Two spinless fermions in a row of four wells, in one dimension

Two spinless fermions (ħ = m = 1) move in the continuum on the whole line, in the potential v(x) = −2/cosh²(x + 3.75) − 2/cosh²(x + 1.25) − 3/cosh²(x − 1.25) − 3/cosh²(x − 3.75). They have the Rydberg-dressed repulsion w(r) = 0.5/[1 + r⁶]. E is the lowest level, and E′ the second level.

Bounds, including those on v and orbital energies, are rounded outwards (lower ones down, upper ones up). Gaps come from the printed numbers.

Cutting the line at ±9 with Neumann conditions can only lower E, and v ≥ −0.001 outside. With one or two particles out there, their repulsion dropped and the rest bounded as below, the energy is at least −2.334 − 0.001 = −2.335 or −2 × 0.001 = −0.002. So a lower bound for |x| < 9 holds on the whole line, up to −2.335.

Inside the cuts, orbitals 1 to 5 have energies of at least −2.3339, −2.0592, −1.5377, −1.2567, −0.8557. Dropping w gives E ≥ −2.3339 − 2.0592 = −4.3931.

A preliminary trial state gives E ≤ −4.36. Bazley's inequality w ≥ P[P(w + c)⁻¹P]⁻¹P − c holds for any projection P and shift c > 0. If P keeps the orbital products with energy under the cutoff −4.36 + c, all others stay at or above −4.36, and a finite matrix gives the bound. For the orbitals (1,2) alone, ⟨w⟩ ≈ 0.178 − 0.148 ≈ 0.030 would become 1/1.383 − 0.7 ≈ 0.023 at c = 0.7. The cutoff −3.66 keeps (1,2) and (1,3), where 1/(w + 0.7) ≈ [[1.383, 0.004], [0.004, 1.409]]. From unrounded entries and orbital energies, H becomes [[−4.370, −0.002], [−0.002, −3.862]], which gives −4.371. The best trial state's main configurations in the first eight orbitals have these uncertified weights.
orbitals | energy | in that matrix's lowest state | in the best trial state
(1,2) | −2.3339 − 2.0592 = −4.3931 | 1.0000 | 0.9987
(2,5) | −2.0592 − 0.8557 = −2.9149 | left out | 0.0006
all others | – | under 0.0005 | 0.0007

Rayleigh–Ritz with walls at ±9 gives upper bounds, and gaps are relative to w's effect, 0.0271.
c | cutoff | Neumann states | lower | upper | gap | time
0.7 | −3.66 | 2 | −4.3701 | −4.3635 | 24% | 20 ms
1.5 | −2.86 | 7 | −4.3674 | −4.3650 | 8.9% | 20 ms
3 | −1.36 | 28 | −4.3664 | −4.3653 | 4.1% | 30 ms
5 | 0.64 | 74 | −4.36609 | −4.36577 | 1.2% | 30 ms
10 | 5.64 | 206 | −4.366000 | −4.365973 | 0.10% | 60 ms
30 | 25.64 | 723 | −4.3659927 | −4.3659894 | 0.012% | 0.52 s
At the fixed cutoff 5.64, c = 0.5 gives −4.366401, c = 5 gives −4.366025, c = 10 gives −4.366000 and c = 11 gives only the omitted states' 5.64 − 11 = −5.36. Altogether −4.3659927 ≤ E ≤ −4.3659894.

The same method encloses the other states.
state | bound without w (inside the cuts) | main orbitals and weight | lower | upper | minus E
second level | −3.8716 | (1,3), over 99% | −3.860581 | −3.860569 | [0.5054084, 0.5054237]
third level | −3.5969 | (2,3), 75% | −3.5900746 | −3.5900690 | [0.7759148, 0.7759237]

Other repulsions give:
w | E | E′ − E
0.05/[1 + r⁶] | [−4.39016, −4.39015] | [0.51987, 0.51989]
0.125/[1 + r⁶] | [−4.38587, −4.38586] | [0.51739, 0.51741]
0.25/[1 + r⁶] | [−4.37896, −4.37895] | [0.51331, 0.51333]
0.75/[1 + r⁶] | [−4.35404, −4.35402] | [0.49784, 0.49787]